Delsarte–Yudin and Cohn–Woo three-point bounds for 94 particles on the sphere S¹⁵ with the Coulomb repulsion 1/r

N = 94 classical particles lie on the unit sphere in ℝ¹⁶, and r is the chord between two. The energy E sums 1/r over all 4371 pairs, and E₀ is its minimum.

Bounds are rounded outwards (lower ones down, upper ones up). The percentages that pairs and triples leave or close come from the printed bounds.

With t = x·y = 1 − r²/2, a pair has f(t) = 1/(2 − 2t)^(1/2). The zonal polynomials of S¹⁵ are P₁ = t, P₂ = (16t² − 1)/15, P₃ = (6t³ − t)/5, P₄ = (120t⁴ − 36t² + 1)/85, … By the addition theorem, each structure factor S_k = 1 + (1/47) Σ_pairs P_k(t) is a sum of squares. For h = Σ c_k P_k,
E = 4418 c₀ − 47 h(1) + Σ_pairs (f − h) + 47 Σ_(k≥1) c_k S_k,
so E₀ ≥ 4418 c₀ − 47 h(1) if h ≤ f and c₁, c₂, … ≥ 0.

Where should h touch f? The uniform moments are ⟨t^j⟩ = 0, 1/16, 0, 1/96, … If S₁ to S_m vanished, a particle's 93 partners would have Σ t^j = 94⟨t^j⟩ − 1 = −1, 39/8, −1, −1/48, … up to j = m. Rule m, the Gauss or Radau quadrature for these sums, puts w partners at each root t of a polynomial. As f's derivatives are nonnegative, its Hermite interpolant there is an h ≤ f. Each has c_k ≥ 0, and proves E₀ ≥ 47 Σ w f. The last column is the rule's own 1 + Σ w P_(m+1)(t), which no real configuration can make negative. All entries are calculated from the unrounded t and w.
m | polynomial | t (w) | f(t) | lower bound | S_(m+1)
1 | 93t + 1 | −0.011 (93) | 0.7033 | 3074.2 | −5.2
2 | (t + 1)(736t − 31) | −1 (4.72), 0.042 (88.28) | 0.5000, 0.7225 | 3108.6 | −4.5
3 | 616t² + 120t − 31 | −0.342 (30.02), 0.147 (62.98) | 0.6104, 0.7657 | 3127.682 | 0.65
At m = 4 the rule needs w = −0.98 at t = −1. Rule 3 has S₅ = 1.5, S₆ = 1.1, S₇ = 0.81, S₈ = 0.97, S₉ = 1.1, and nothing negative up to k = 16, so by duality those degrees add nothing.

For an explicit h of degree 3, round the nodes to −0.35, −0.35, 0.15, 0.15 (doubled where h is tangent). Calculated unrounded and shown to 6 decimals, f's divided differences are
order 0: 0.608581, 0.608581, 0.766965, 0.766965
order 1: 0.2254, 0.316769, 0.451156
order 2: 0.182737, 0.268774
order 3: 0.172075
h = 0.608581 + 0.2254(t + 0.35) + 0.182737(t + 0.35)² + 0.172075(t + 0.35)²(t − 0.15)
= 0.706694 + 0.356327t + 0.277378t² + 0.172075t³
= 0.72403 + 0.385007 P₁ + 0.260042 P₂ + 0.143395 P₃.
Here f − h = (t + 0.35)²(t − 0.15)² f⁽⁴⁾(ξ)/24 ≥ 0, h(1) = 1.512474 and E₀ ≥ 3127.67.

Could real particles follow rule 3? Call its shells A, B. The polynomials ℓ_a = Σ ℓ_ak P_k that are 1 on shell a and 0 on the others are 0.3009 − 2.0444 P₁, 0.6991 + 2.0444 P₁. Sums of their products would be uniform averages, so a pair in shell c, at t, would carry 94 Σ ℓ_ak ℓ_bk P_k(t)/n_k − ℓ_a(1)δ_bc − ℓ_b(1)δ_ac triangles with the other sides a and b, where n_k = 1, 16 counts harmonics. The table uses the unrounded t and ℓ.
ab on c | Gram determinant | count
AA on A | 0.569 | 3.599
AB on A | 0.779 | 25.426
BB on A | 0.825 | 37.549
AA on B | 0.779 | 12.123
AB on B | 0.825 | 17.902
BB on B | 0.941 | 44.073
The counts aren't all integers. About one particle, each of its B partners would see others at azimuthal cosines −0.372 (×17.902), 0.128 (×44.073), so (from the unrounded values) their structure factors on S¹⁴ would start 0, 0, 0.21, 0.88, 1.41, 1.03.

For three distinct particles x, y, z let u = x·y, v = x·z, p = y·z − uv and q = (1 − u²)(1 − v²). The zonal polynomials of the azimuths about x become Q₀ = 1, Q₁ = p, Q₂ = (15p² − q)/14, Q₃ = (17p³ − 3pq)/14, Q₄ = (323p⁴ − 102p²q + 3q²)/224, Q₅ = (399p⁵ − 190p³q + 15pq²)/224, … Averaged over triples, M_k[i, j] = 92⟨u^i v^j Q_k⟩ + ⟨u^(i+j) (1 − u²)^k⟩ is positive semidefinite, by the same addition theorem, and the Gram determinant requires q ≥ p². A semidefinite program adds this up to total degree D, and interval arithmetic verifies its bound.
D | moments | nearest shells t (w) with w > 0.06, uncertified | lower bound | seconds
6 | 22 | −0.34 (30), 0.15 (63) | no gain | 0.1
8 | 40 | −0.34 (30), 0.15 (63) | no gain | 0.2
10 | 66 | −0.34 (30), 0.15 (63) | no gain | 0.5
12 | 101 | −0.34 (30), 0.15 (63) | no gain | 1.4

The best of 388 numerical descents has, numerically, 94 inequivalent sites, with t from −0.553 to 0.300. Its verified energy gives 3127.682 ≤ E₀ ≤ 3128.568. Random positions average 3174.62, so the correlation energy (the amount that the upper bound saves) is 46.05. Pairs alone leave 1.9% of the correlation energy. Triples close 0% of that at D = 6, 0% at D = 8, 0% at D = 10 and 0% at D = 12, leaving 1.9%.